Weighted cluster bounds for the spinless t–V model on the square lattice at n = 1/2

Spinless fermions move on an infinite two-dimensional lattice. The bond vectors, in the lattice basis, are (1,0), (0,1). Each site has four bonds.

  H = Σ_bonds [−t T_ij + V q_i q_j],

with T_ij = c†_i c_j + h.c. and q_i = n_i − ½. Here t = 1 and V = 1.5. There are n = 1/2 fermions per site, and e is the ground-state energy per site. How well do clusters of 2 to 14 sites bound e from below?

Bounds are rounded outwards (lower ones down, upper ones up), and a tiny safety margin can shift even round values. Unless stated otherwise, gaps and percentages come from the printed numbers.

Single bonds. First write H as a sum of two-site operators h.
  2 per cell: h = −T_12 + 1.5 q_1 q_2. With N = 0 to 2 fermions the lowest levels are 0.375, −1.375 and 0.375.
The minima add, so e ≥ 2 × (−1.375) = −2.7500.

Upper bounds come from trial states. Uncorrelated sites, filled at random, have energy 0. A Hartree–Fock state in a doubled cell (densities that differ by up to 0.77 on equivalent sites) gives e ≤ −1.1065. Separate strips holding 9/10 of the bonds, in matrix-product states of bond dimension 50, give e ≤ −1.0380. A gap is the distance from a lower bound to −1.1065, relative to the energy 1.1065 gained over the uncorrelated sites.

Anderson's clusters. Averaging a ground state over the lattice's symmetries keeps its energy and gives equivalent terms equal means. So if a cluster operator h has the same total coefficient, for each type of term, as one cell of H, then e = ⟨h⟩, which is at least the lowest level λ of h over all sectors of particle number. Particle–hole symmetry makes a chemical potential unnecessary. A cluster's means refer to the lowest state of h, or to a mixture if there are several. The table gives the lower bound on e when each total is shared equally, and when the shares are optimized. Sites are named by position, so 10 is the site at (1,0).
row | sites | shape | bonds | largest sector | equal weights | optimized | gap | seconds
(a) | 00 01 10 | path | 2 | 3 | −1.8381 | −1.8381 | 66% | <0.1
(b) | 00 01 10 11 | 4-ring | 4 | 6 | −1.4431 | −1.4431 | 30% | <0.1
(c) | 00 01 02 11 | star | 3 | 6 | −1.5084 | −1.5084 | 36% | <0.1
(d) | 00 01 02 10 11 | 4-ring, one dangling site | 5 | 10 | −1.4680 | −1.3825 | 25% | <0.1
(e) | 01 10 11 12 21 | star | 4 | 10 | −1.3349 | −1.3349 | 21% | <0.1
(f) | 00 01 02 10 11 12 | two 4-rings | 7 | 20 | −1.4497 | −1.3367 | 21% | <0.1
(g) | 01 02 10 11 12 21 | 4-ring, two dangling sites | 6 | 20 | −1.3868 | −1.2979 | 17% | <0.1
(h) | 00 01 02 10 11 12 21 | two 4-rings, one dangling site | 8 | 35 | −1.3993 | −1.2722 | 15% | 0.1
(i) | 00 01 02 10 11 12 20 21 | three 4-rings | 10 | 70 | −1.3464 | −1.2350 | 12% | 0.1
(j) | 01 02 10 11 12 13 21 22 | two 4-rings, two dangling sites | 9 | 70 | −1.4434 | −1.2680 | 15% | 0.1
(k) | 00 01 02 10 11 12 20 21 22 | four 4-rings | 12 | 126 | −1.2971 | −1.2061 | 9.0% | 0.1
(l) | 01 02 03 10 11 12 13 21 22 | three 4-rings, one dangling site | 11 | 126 | −1.3451 | −1.2268 | 11% | 0.3
(m) | 01 02 03 10 11 12 13 21 22 23 | four 4-rings, one dangling site | 13 | 252 | −1.2891 | −1.1976 | 8.2% | 0.4
(n) | 01 02 10 11 12 13 20 21 22 31 | three 4-rings, two dangling sites | 12 | 252 | −1.3292 | −1.2126 | 9.6% | 0.3
(o) | 00 01 02 03 10 11 12 13 20 21 22 23 | six 4-rings | 17 | 924 | −1.2825 | −1.1864 | 7.2% | 0.7
(p) | 01 02 03 10 11 12 13 14 21 22 23 32 | four 4-rings, three dangling sites | 15 | 924 | −1.2625 | −1.1769 | 6.4% | 1
(q) | 01 02 03 10 11 12 13 20 21 22 23 30 31 32 | seven 4-rings | 20 | 3432 | −1.2535 | −1.1585 | 4.7% | 2
(r) | 01 02 03 10 11 12 13 14 20 21 22 23 31 32 | six 4-rings, one dangling site | 19 | 3432 | −1.2701 | −1.1613 | 5.0% | 18
With equal weights (d), (f), (g), (h), (i), (j), (l), (n) and (r) each lose to some smaller cluster. Optimized, (i) with 8 sites beats every equal-weight row. At equal size, optimized (e) beats (d), (g) beats (f) and (p) beats (o) despite having fewer bonds.

Number the sites as listed, from 1. Row (d) has bonds 12 14 23 25 45. Its optimized weights round to
  h = −0.87(T_12 + T_25)/2 − 0.8(T_14 + T_45)/2 − 0.33 T_23 + 2.73(q_1 q_2 + q_2 q_5)/2 + 0.49(q_1 q_4 + q_4 q_5)/2 − 0.22 q_2 q_3.
With 0, 1, 2, … fermions the lowest levels are about 0.75, −1.05, −1.383, −1.383, −1.05, 0.75. The proved minimum gives e ≥ −1.3826. A separate certificate, not shown, has less rounded coefficients, and its own minimum over all particle numbers gives −1.3825.

Row (f) has bonds 12 14 23 25 36 45 56. Its optimized weights round to
  h = −0.92(T_12 + T_23 + T_45 + T_56)/4 − 0.54(T_14 + T_36)/2 − 0.54 T_25 + 2.57(q_1 q_2 + q_2 q_3 + q_4 q_5 + q_5 q_6)/4 − 0.47(q_1 q_4 + q_3 q_6)/2 + 0.9 q_2 q_5.
The levels are about 0.75, −0.97, −1.20, −1.337, −1.20, −0.97, 0.75. The proved minimum gives e ≥ −1.3375. A separate certificate with less rounded coefficients gives −1.3367.

Row (g) has bonds 12 14 25 34 45 46. Its optimized weights round to
  h = −0.22(T_12 + T_25)/2 − 0.78(T_14 + T_45)/2 − (T_34 + T_46)/2 − 0.14(q_1 q_2 + q_2 q_5)/2 + 2.65(q_1 q_4 + q_4 q_5)/2 + 0.49(q_3 q_4 + q_4 q_6)/2.
The levels are about 0.75, −1.296, −1.298, −1.249, −1.298, −1.296, 0.75. The proved minimum gives e ≥ −1.2979.

Row (k) has bonds 12 14 23 25 36 45 47 56 58 69 78 89. In its certificate, h is the sum over rows of the coefficient times the average of the operators.
operators | equal share | mean at equal shares (uncertified) | optimized coefficient, rounded
T_ij, total −2:
  T_12, T_14, T_23, T_36, T_47, T_69, T_78, T_89 | 2/3 | 0.48 | −0.79
  T_25, T_45, T_56, T_58 | 1/3 | 0.28 | −1.21
q_i q_j, total 3:
  q_1 q_2, q_1 q_4, q_2 q_3, q_3 q_6, q_4 q_7, q_6 q_9, q_7 q_8, q_8 q_9 | 2/3 | −0.16 | 0
  q_2 q_5, q_4 q_5, q_5 q_6, q_5 q_8 | 1/3 | −0.14 | 3
The levels are about 0.75, −1.02, −1.09, −1.176, −1.206, −1.206, −1.176, −1.09, −1.02, 0.75. The proved minimum gives e ≥ −1.2061. Equal weights let ⟨T_12⟩ exceed ⟨T_25⟩ by 0.20, and the optimum brings both to about 0.39.

Reweighting (k) gains 0.0910, or 48% of its gap at equal weights. By the unrounded bounds of separate runs, reweighting only T_ij gives 40% of that gain and only q_i q_j gives 38%.

The gap 0.0996 of (k) splits among the terms of H by the difference of their uncertified means:
term | coefficient per site | mean in the bound | in the best trial state | part of the gap
T_ij | −2 | 0.3908 | 0.2997 | 0.1822
q_i q_j | 3 | −0.1415 | −0.1690 | −0.0825
These approximate parts add up to 0.0997.

Result: −1.1585 ≤ e ≤ −1.1065, a gap of 4.7%. The lower bound comes from row (q), by a separate certificate that is not shown.